A Delsarte–Yudin test of the axes through an eigenspace embedding of the Conway–Smith graph as a ground state of exp(−r²) on ℝP²⁹

N = 63 undirected axes in ℝ³⁰ act as classical particles. Two at an angle θ have the distance r = sin θ. The energy E sums exp(−r²) over all 1953 pairs, and E₀ is its minimum. The candidate is the axes through the vertices of the Conway–Smith graph, which is distance-regular with intersection array {10, 6, 4, 1; 1, 2, 6, 10}, projected on the eigenspace −2 of its adjacency matrix and normalized.

Bounds are rounded outwards (lower ones down, upper ones up). Unlike other decimals, differences from a bound (also as percentages) use its printed value, and shares of the slack are rounded so that they add up.

A vertex has 10, 30, 20, 2 others at graph distances 1, 2, 3, 4. The eigenvalue equation for the inner products t_i at distance i reads 10t₁ = −2, 1 + 3t₁ + 6t₂ = −2t₁, 2t₁ + 4t₂ + 4t₃ = −2t₂, 6t₂ + 3t₃ + t₄ = −2t₃, so they are −1/5, 0, 1/10, −1/2. Their squares sum to 21/10 over all vertices, which confirms the dimension 63/(21/10) = 30. For axes these inner products are squared.

With t = cos²θ, a pair has f(t) = exp(t − 1). The zonal polynomials of ℝP²⁹ are P₁ = (30t − 1)/29, P₂ = (1088t² − 192t + 3)/899, P₃ = (15504t³ − 6120t² + 510t − 5)/9889, … Decimals are calculated from unrounded values, and then rounded.
t | partners n | f | P₁ | P₂ | P₃
0 | 30 | 0.3678794 | −1/29 | 3/899 | −5/9889
1/100 | 20 | 0.3715767 | −7/290 | 743/561875 | −91/1812500
1/25 | 10 | 0.3828929 | 1/145 | −1837/561875 | 0.00066743
1/4 | 2 | 0.4723666 | 13/58 | 23/899 | −71/39556
So E/N = ½ Σ n f = 11.62079. The candidate's structure factors S_k = 1 + Σ n P_k are S₁ = 0, S₂ = 4437/3875, S₃ = 0.98691, so it's a 1-design. Any configuration's S_k are sums of squares, and for h = Σ c_k P_k,
2E/N = 63c₀ − h(1) + Σ n (f − h) + Σ_(k≥1) c_k S_k.
A bound needs h ≤ f and c₁, c₂, … ≥ 0.

Interpolating f at its own 0, 1/100, 1/100, 1/25, 1/25, 1/4, 1/4 gives Newton coefficients 0.3678794, 0.369725, 0.1851706, 0.06224127, 0.01563833, 0.003251593, 0.0005570559, and h = 0.3807465 + 0.3893155 P₁ + 0.1738683 P₂ + 0.04634854 P₃ + 0.008445841 P₄ + 0.00112746 P₅ + 0.0001022765 P₆. It proves E₀/N ≥ 11.4935, and misses the candidate by (c₂S₂ + c₃S₃ + c₄S₄ + c₅S₅ + c₆S₆)/2 ≈ 0.127.

With S₁ = 0 the 62 partners have the mean t = 11/620, so Jensen's inequality suggests a tangent nearby. At t = 1/50, f = 0.3753111 and f′ = 0.3753111, so the tangent is h = 0.3803152 + 0.3628007 P₁. The slack f − h = (t − 1/50)² f⁽²⁾(ξ)/2 is nonnegative, like every derivative of f. Hence E₀/N ≥ (63c₀ − h(1))/2 ≈ (63 × 0.3803152 − 0.743116)/2, and
11.6083 ≤ E₀/N ≤ 11.6208.

These bounds differ by 0.0125, which is 6.9% of the 0.182 saved over random positions. Of the slack, 9.0% comes from t = 0, 1.5% from t = 1/100, 3.0% from t = 1/25 and 86.5% from t = 1/4. The candidate is not a ground state: numerical descent reaches a verified E/N ≤ 11.6087, which is below the candidate's E/N by 0.0121, or 97% of the gap. So 11.6083 ≤ E₀/N ≤ 11.6087.